How many s, p, d and f electrons does Bi⁵⁹⁺ have?

Bi⁵⁹⁺ (chromium-like bismuth) has 24 electrons and a fixed nucleus, with H = Σᵢ(−½∇ᵢ² − 83/rᵢ) + W (continuum, nonrelativistic, atomic units), where W sums 1/rᵢⱼ over 276 pairs. Let n count the electrons with orbital angular momentum l. Bound ⟨n⟩ in an exact ground state, of energy E.

Bounds are rounded outwards (lower ones down, upper ones up). The gap and percentages come from the printed numbers.

The Hartree–Fock determinant [Ar] 3d⁶ ⁵D gives E ≤ −16864. So for any number t, a lower bound L on H + tn gives, in the ground state, t⟨n⟩ ≥ L − E ≥ L + 16864. Smearing the 24 electrons to Gaussians of width s lowers their repulsion, and their difference from a screening charge (charges q shaped like exp(−r²/a²)) has a positive Coulomb energy. Dropping that square gives Onsager's inequality W ≥ Σᵢu(rᵢ) − D, with u(r) = maxₛ[Σq erf(r/√(a² + s²))/r − 1/(√(2π)s)] and D = ΣΣqq′/√(π(a² + a′²)). That leaves independent electrons, whose lowest levels we add up. At t = 0, (q, a) = (1.9, 0.018), (7, 0.055), (15, 0.15) gives D ≤ 2247.63 (the unrounded sum of self-energies near 80.0, 355, 598 and cross terms near 259, 213, 742). At a few radii, with one term for each Gaussian and the smeared electron's self-energy last, adding the terms as rounded:

r | best s | u(r) | screened charge 83 − ru
0.01 | 0.012 | 92 + 139 + 112 − 33 = 310 | 79.9
0.02 | 0.015 | 73 + 133 + 112 − 27 = 291 | 77.2
0.05 | 0.024 | 37.3 + 106.6 + 107.5 − 16.6 = 234.8 | 71.3
0.1 | 0.040 | 19.0 + 67.4 + 95.7 − 10.0 = 172.1 | 65.8
0.2 | 0.075 | 9.5 + 34.9 + 68.1 − 5.3 = 107.2 | 61.6
0.5 | 0.22 | 3.79 + 13.97 + 29.76 − 1.81 = 45.71 | 60.1

Lower bounds on the filled levels of −½∇² − 83/r + u are 1s² −3150.13, 2s² −654.94, 2p⁶ −639.08, 3s² −252.44, 3p⁶ −245.37, 3d⁶ −232.72, so E ≥ −14818.04 − 2247.63 ≥ −17066. That gap, 202 or 1.2% of the upper bound's size, gets divided by t, so t can't be small, while a large t distorts the atom.

The term tn shifts every level of one l by t, so t > 0 bounds the count from below and t < 0 from above. Each time the screening is refitted and the levels are refilled. An l that the determinant leaves empty is only lowered. The table has the best t of a round series, and, if that gives information, a smaller and a larger one.

l | t | L | count
s | 150 | −16426 | ≥ 2.9
s | 300 | −15826 | ≥ 3.4
s | 700 | −14778 | ≥ 2.9
s | −70 | −17486 | ≤ 8.9
s | −150 | −18062 | ≤ 8.0
s | −300 | −20114 | ≤ 10.9
p | 70 | −16454 | ≥ 5.8
p | 150 | −15888 | ≥ 6.5
p | 300 | −14988 | ≥ 6.2
p | −50 | −17666 | ≤ 16.1
p | −100 | −18266 | ≤ 14.1
p | −200 | −20050 | ≤ 16.0
d | 50 | −16766 | ≥ 1.9
d | 100 | −16466 | ≥ 3.9
d | 200 | −16422 | ≥ 2.2
d | −50 | −17514 | ≤ 13.0
d | −100 | −18015 | ≤ 11.6
d | −200 | −19310 | ≤ 12.3
f | −50 | −17066 | ≤ 4.1
f | −100 | −17066 | ≤ 2.1
f | −200 | −18060 | ≤ 6.0

With the p levels raised by 150, (q, a) = (2.2, 0.02), (9.7, 0.069), (11.7, 0.17) gives D ≤ 2164.65 and, per electron, the lower bounds 1s² −3159.16, 2s² −658.40, 2p⁶ −493.11, 3s² −254.93, 3d¹⁰ −235.19, 4s² −133.73, so H + tn ≥ −13723.00 − 2164.65 ≥ −15888. Compared with t = 0, the filling has 4 more in 3d and 2 more in 4s, with 6 fewer in 3p. Hence the p count is ≥ (−15888 + 16864)/150 ≥ 6.5.

With the d levels raised by 100, (q, a) = (1.9, 0.018), (7, 0.055), (15, 0.15) gives D ≤ 2247.63 and, per electron, the lower bounds 1s² −3150.13, 2s² −654.94, 2p⁶ −639.08, 3s² −252.44, 3p⁶ −245.37, 3d⁶ −132.72, so H + tn ≥ −14218.04 − 2247.63 ≥ −16466. The filling is that of t = 0. Hence the d count is ≥ (−16466 + 16864)/100 ≥ 3.9.

With the f levels lowered by 100, (q, a) = (1.9, 0.018), (7, 0.055), (15, 0.15) gives D ≤ 2247.63 and, per electron, the lower bounds 1s² −3150.13, 2s² −654.94, 2p⁶ −639.08, 3s² −252.44, 3p⁶ −245.37, 3d⁶ −232.72, so H + tn ≥ −14818.04 − 2247.63 ≥ −17066. The filling is that of t = 0. Hence the f count is ≤ (−17066 + 16864)/(−100) ≤ 2.1.

Taking the best rows, and that each count lies between 0 and 24:

l | determinant | certified
s | 2 + 2 + 2 | 3.4 to 8.0
p | 6 + 6 | 6.5 to 14.1
d | 6 | 3.9 to 11.6
f | 0 | 0.0 to 2.1

The lower bounds account for 13.8 of the 24 electrons, or 58%. The table shows a positive mean count for s, p and d, and leaves that open for f.